From D towards DQG, one inequality at a time: H₂CAl with C–H1 at 1.3 Å, (5e, 6o)

The model geometry is planar C2v, with these bond lengths in Å: Al–C 1.98; each C–H 1.10. Angle: H1–C–H2 110°. From there C–H1 is set to 1.3 Å, the pieces moving rigidly. H is the Coulomb Hamiltonian of 5 electrons in the 6 natural orbitals of a ²A″ CASSCF/cc-pVDZ solution, with 8 inner orbitals (7 a′, 1 a″) kept full. This finite model is defined by its integrals in double precision, and its lower bounds say nothing about the continuum.

Orbitals (Cs labels; main atomic weights):
1 (a′): σ(C–H1); H1 1s 46%, C 2p 44%
2 (a′): on Al; Al 3s 76%, Al 3p 21%
3 (a″): C 2pπ
4 (a′): Al 3p
5 (a″): Al 3pπ
6 (a′): σ*(C–H1); H1 1s 51%, C 2p 34%

The determinant Φ with occupations |221000⟩ and unpaired spins up lies at −280.8584 hartree. E is H's lowest doublet eigenvalue, in millihartree (mEh) from there, and −E will be called the correlation energy. Starting from the D lower bound, how much does each short violated inequality of type Q or G buy?

Energy bounds are rounded outwards (lower ones down, upper ones up). The gaps and percentages that follow come from the printed numbers.

⟨H⟩ is linear in the one- and two-electron density matrices (the moments), so its minimum under conditions that every state obeys is a lower bound, here certified in interval arithmetic. The minimizing moments are called the optimum. With annihilators a, occupations n = a†a and their total N, ⟨B†B⟩ ≥ 0 for any linear combination B of monomials aa (D), a†a† (Q) or a†a (G). With S_z = S = 1/2, the sum rules are ⟨X(N↑ − 3)⟩ = ⟨X(N↓ − 2)⟩ = ⟨XS₊⟩ = 0 for X = 1 or a†a.

Full CI (102 ²A″ functions) gives a state Ψ with the leading weights |221000⟩ 0.918, |201200⟩ 0.032, |201020⟩ 0.027, |021002⟩ 0.015, |121001⟩ 0.0024, |202010⟩ 0.0024 and occupations 1.964, 1.874, 1.002, 0.067, 0.058, 0.036. Ψ proves E ≤ −53.345 and is numerically exact, so a lower bound's gap to that is its own slack. D gives E ≥ −1131.6, a gap of 2021% of the correlation energy, and DQG gives E ≥ −54.507 (2.2%, in 0.2 s). Each step below finds a few monomials that expose a violation in the last optimum, imposes the condition on all their combinations (a small block of its matrix), and minimizes again. Progress is given as a share of the way from D to DQG. Moments are uncertified, and those of the D optimum include the occupations 2.486, 2.489, 0.000, 0.011, 0.000, 0.014.

Step 1. The optimum violates G on orbitals 1 [σ(C–H1)] and 2 [on Al]. For B = a†₂↑a₁↓, B†B = n₁↓(1−n₂↑) = n₁↓ − n₁↓n₂↑ has the mean 0.062 in Ψ, but −1.971 in that optimum. Then E ≥ −952.7, up by 178.9, and 17% of the way.

Step 2. The optimum violates G on orbitals 1 [σ(C–H1)] and 2 [on Al]. For B = a†₁↑a₂↓, B†B = (1−n₁↑)n₂↓ = n₂↓ − n₁↑n₂↓ has the mean 0.016 in Ψ, but −1.965 in that optimum. Then E ≥ −771.3, up by 181.4, and 33% of the way.

Step 3. The optimum violates G on orbitals 1 [σ(C–H1)] and 5 [Al 3pπ]. For B = a†₁↑a₅↓, B†B = (1−n₁↑)n₅↓ = n₅↓ − n₁↑n₅↓ has the rounded mean 0.000 in Ψ, but −1.738 in that optimum. Then E ≥ −761.8, up by 9.5, and 34% of the way.

Step 4. The optimum violates G on orbitals 1 [σ(C–H1)] and 4 [Al 3p]. For B = a†₁↑a₄↓, B†B = (1−n₁↑)n₄↓ = n₄↓ − n₁↑n₄↓ has the mean 0.001 in Ψ, but −1.948 in that optimum. Then E ≥ −518.1, up by 243.7, and 57% of the way.

Step 5. The optimum violates G on orbitals 2 [on Al] and 3 [C 2pπ]. For B = a†₂↓a₃↑, B†B = (1−n₂↓)n₃↑ = n₃↑ − n₂↓n₃↑ has the mean 0.063 in Ψ, but −0.924 in that optimum. Then E ≥ −465.0, up by 53.1, and 62% of the way.

Step 6. The optimum violates Q on orbital 1 [σ(C–H1)]. For B = a†₁↑a†₁↓, B†B = (1−n₁↑)(1−n₁↓) = 1 − n₁↑ − n₁↓ + n₁↑n₁↓ has the mean 0.017 in Ψ, but −0.698 in that optimum. Then E ≥ −391.1, up by 73.9, and 69% of the way.

Step 7. The optimum violates G on orbitals 2 [on Al] and 3 [C 2pπ]. For B = a†₂↑a₃↓, B†B = (1−n₂↑)n₃↓ = n₃↓ − n₂↑n₃↓ has the mean 0.003 in Ψ, but −0.506 in that optimum. Then E ≥ −358.1, up by 33.0, and 72% of the way.

Step 8. The optimum violates Q on orbitals 1 [σ(C–H1)] and 3 [C 2pπ]. For B = a†₁↓a†₃↑, B†B = (1−n₁↓)(1−n₃↑) = 1 − n₁↓ − n₃↑ + n₁↓n₃↑ has the mean 0.002 in Ψ, but −0.451 in that optimum. Then E ≥ −335.6, up by 22.5, and 74% of the way.

Step 9. The optimum violates G on orbitals 1 [σ(C–H1)], 2 [on Al] and 6 [σ*(C–H1)]. Take B₁ = a†₁↑a₂↓ and B₂ = a†₆↑a₂↓.
rounded mean of | Ψ | after step 8
B₁†B₁ = (1−n₁↑)n₂↓ = n₂↓ − n₁↑n₂↓ | 0.016 | 0.000
B₂†B₂ = n₂↓(1−n₆↑) = n₂↓ − n₂↓n₆↑ | 0.919 | −0.135
B₁†B₂ = −n₂↓a†₆↑a₁↑ | −0.022 | −0.738
The last column's −0.135 for B₂ is already impossible, and the cross term makes it worse. For B = B₁ + B₂, ⟨B†B⟩ = 0.000 − 0.135 − 2×0.738 = −1.611, against 0.891 in Ψ. Then E ≥ −317.0, up by 18.6, and 76% of the way.

Step 10. The optimum violates G on orbitals 1 [σ(C–H1)] and 2 [on Al]. Take B₁ = a†₁↑a₁↓ and B₂ = a†₂↑a₁↓.
rounded mean of | Ψ | after step 9
B₁†B₁ = (1−n₁↑)n₁↓ = n₁↓ − n₁↑n₁↓ | 0.001 | 0.122
B₂†B₂ = n₁↓(1−n₂↑) = n₁↓ − n₁↓n₂↑ | 0.062 | 0.000
B₁†B₂ = −n₁↓a†₂↑a₁↑ | 0.001 | −0.504
In the last column B₂ has a mean square of about zero, which by Cauchy–Schwarz leaves no room for such a cross term. For B = B₁ + B₂, ⟨B†B⟩ = 0.122 + 0.000 − 2×0.504 = −0.886, against 0.065 in Ψ. Then E ≥ −311.5, up by 5.5, and 76% of the way.

Some later steps, taken in the same way:
step | type | the block's lowest eigenvalue | E ≥ | of the way | gap over −E
15 | G | −0.28 | −284.0 | 79% | 432%
20 | G | −0.30 | −271.7 | 80% | 409%
30 | Q | −0.25 | −233.3 | 83% | 337%
40 | G | −0.16 | −221.8 | 84% | 316%

At step 10, withdrawing the block of step 1, 2, 3, 4, 5, 6, 7, 8, 9 or 10 would cost under 0.1, under 0.1, 37.9, 35.3, 4.9, 126.0, 39.6, 38.9, 20.1 or 5.5 mEh. After step 40, the whole matrices still have an eigenvalue of −0.25 in Q and −1.0 in G.